The best order of 9 unequal ions on a ring

9 classical particles move on a circle of radius 1: 1 of kind A (charge q = 1), 3 of kind B (charge q = 2), 3 of kind C (charge q = 3), 1 of kind D (charge q = 4) and 1 of kind E (charge q = 9). A pair at chord distance r adds qq′/r. Find the order in the ground state, and enclose its energy E₀.

Bounds, including the cost of other orders, are rounded outwards (lower ones down, upper ones up), and the closest rival's energy down and its slack up. Percentages come from the printed bounds.

Clusters first. Each pair is best off diametrically opposite, which gives AB 3 × 1, AC 3 × 1.5, AD 1 × 2, AE 1 × 4.5, BB 3 × 2, BC 9 × 3, BD 3 × 4, BE 3 × 9, CC 3 × 4.5, CD 3 × 6, CE 3 × 13.5, DE 1 × 18. So E₀ ≥ 176. The sum of a triple's three such pair energies has the minimum (certified as below) ABB 4.569 (×3), ABC 6.228 (×9), ABD 7.859 (×3), ABE 15.824 (×3), ACC 8.437 (×3), ACD 10.611 (×3), ACE 21.231 (×3), ADE 26.573 (×1), BBB 6.928 (×1), BBC 9.206 (×9), BBD 11.437 (×3), BBE 22.265 (×3), BCC 12.079 (×9), BCD 14.893 (×9), BCE 28.524 (×9), BDE 34.671 (×3), CCC 15.588 (×1), CCD 19.019 (×3), CCE 35.587 (×3), CDE 42.503 (×3). Each pair lies in 7 triples, and dividing the total by 7 gives E₀ ≥ 198.49. The 126 clusters of 4, divided by 21, give 216.45. The 126 clusters of 5, divided by 35, give 231.62.

In a fixed cyclic order a pair's angle θ stays between 0 and 2π, and with r = 2 sin(θ/2) its energy has a second derivative of at least (1/8)qq′. Under shifts δ with Σqδ = 0, the pairs' Taylor terms ½ × (1/8)qq′(δ − δ′)² add up to (29/16)Σqδ², as Σq = 29. So trial angles with net torques G (per radian) bound their whole order by E ≥ E_trial − Σ (4/29)G²/q. Take ACBDBCCBE at 0, 30.69, 66.01, 105.01, 143.85, 178.81, 218.82, 255.19, 311.43 degrees. For each later particle, a row gives the distance, the pair energy and the torque on that particle, each calculated from the angles.
A₁ | 0.5293, 5.6682802, 10.32799 | 1.0894, 1.8358318, 1.4132 | 1.5868, 2.520776, 0.96696 | 1.9013, 1.0519105, 0.17165 | 1.9999, 1.5000809, 0.00779 | 1.8863, 1.5903904, −0.28019 | 1.5847, 1.2620799, −0.48588 | 0.8226, 10.9415644, −12.1249
C₂ | 0.6067, 9.8889829, 15.53056 | 1.2081, 9.9330696, 6.55266 | 1.6693, 3.5942966, 1.1859 | 1.9231, 4.6799447, 0.66833 | 1.995, 4.5113493, −0.1603 | 1.8511, 3.2413492, −0.66304 | 1.2757, 21.1656025, −12.77878
B₃ | 0.6676, 11.9829772, 16.91944 | 1.2565, 3.1835237, 1.97128 | 1.6658, 3.6017811, 1.19651 | 1.944, 3.0864784, 0.37321 | 1.9936, 2.0064349, −0.08054 | 1.6828, 10.6962488, −3.43475
D₄ | 0.665, 12.030424, 17.06211 | 1.2008, 9.9930011, 6.65471 | 1.6755, 7.1619012, 2.33395 | 1.9327, 4.1393676, 0.55109 | 1.9471, 18.4892432, −2.17001
B₅ | 0.6007, 9.9875864, 15.85759 | 1.2171, 4.929721, 3.21401 | 1.6516, 2.4218848, 0.82698 | 1.9883, 9.0531228, 0.49254
C₆ | 0.6842, 13.153966, 18.06521 | 1.2365, 4.8522394, 3.08416 | 1.8315, 14.7422927, 3.23417
C₇ | 0.6242, 9.6127286, 14.63155 | 1.4461, 18.6714907, 8.91987
B₈ | 0.9426, 19.095316, 17.86616
particle | G | slack
A₁ | 0.00338 | 1.6×10⁻⁶
C₂ | −0.00734 | 2.5×10⁻⁶
B₃ | −0.00139 | 1.3×10⁻⁷
D₄ | 0.00721 | 1.8×10⁻⁶
B₅ | −0.00018 | 2.2×10⁻⁹
C₆ | 0.00139 | 8.9×10⁻⁸
C₇ | −0.00553 | 1.4×10⁻⁶
B₈ | −0.00184 | 2.3×10⁻⁷
E₉ | 0.0043 | 2.8×10⁻⁷
The rows' pair energies sum to 26.3709141 + 57.0145948 + 34.5574441 + 51.8139371 + 26.392315 + 32.7484981 + 28.2842193 + 19.095316. The minimum for ACBDBCCBE is therefore in [276.277230, 276.277239].

trial for ACBDBCCBE | lower | upper | gap/E₀
equal spacing | 217 | 281 | 23%
equilibrium rounded to 5° | 275.56 | 276.37 | 0.29%
equilibrium rounded to 1° | 276.215 | 276.285 | 0.025%
equilibrium rounded to 0.1° | 276.2762 | 276.2774 | 0.00043%
Measured from the final upper bound, the cluster bounds leave 36%, 28%, 22% and 16%.

The closest rival, ACCBDBCBE, taken at 0, 30.79, 70.97, 105.99, 144.83, 183.75, 218.92, 255.17, 311.36, has the torques −0.005, 0.0055, 0.0063, −0.0117, 0.0045, 0.0019, −0.0027, −0.006, 0.0071, so it can't go below its energy less its slack, 276.28033 − 0.00003 = 276.2803. Certifying all 560 orders (up to rotation and reflection) at their equilibria, in interval arithmetic, took 2.2 s. The table has the lowest 14 and the highest two.
rank | order | spacings, each to the nearest degree | E, at least
1 | ACBDBCCBE | 31, 35, 39, 39, 35, 40, 36, 56, 49 | 276.277238
2 | ACCBDBCBE | 31, 40, 35, 39, 39, 35, 36, 56, 49 | 276.28033
3 | ACCCBDBBE | 31, 40, 40, 35, 39, 39, 31, 56, 49 | 276.28179
4 | ABCCDBCBE | 26, 35, 40, 44, 39, 35, 36, 56, 48 | 276.28210
5 | ABDBCCCBE | 26, 39, 39, 35, 40, 40, 36, 56, 48 | 276.28233
6 | ABCCCDBBE | 26, 35, 40, 40, 44, 39, 32, 56, 48 | 276.28366
7 | ACBDCCBBE | 31, 35, 39, 44, 40, 35, 31, 56, 49 | 276.2900
8 | ABCDBCCBE | 26, 35, 44, 39, 35, 40, 36, 56, 48 | 276.2919
9 | ABCBDCCBE | 26, 35, 35, 39, 44, 40, 36, 56, 48 | 276.2963
10 | ACCBDCBBE | 31, 40, 35, 39, 44, 35, 31, 56, 49 | 276.2985
11 | ACBCDBCBE | 31, 35, 35, 44, 39, 35, 36, 56, 49 | 276.3005
12 | ABDCCCBBE | 26, 40, 44, 40, 40, 35, 31, 56, 48 | 276.3006
13 | ACBDCBCBE | 31, 35, 39, 44, 35, 35, 36, 56, 49 | 276.3050
14 | ABCCDCBBE | 26, 35, 40, 44, 44, 35, 31, 56, 48 | 276.3057
559 | ABBCCEDCB | 23, 29, 34, 41, 63, 68, 45, 34, 23 | 277.67
560 | ABBCDECCB | 23, 29, 34, 45, 68, 63, 41, 34, 23 | 277.67
The first equilibrium's energy is at most 276.277239. So 276.277238 ≤ E₀ ≤ 276.277239, and the ground state is ACBDBCCBE. Any inequivalent order costs at least 0.0030 more, about 0.0011% of E₀.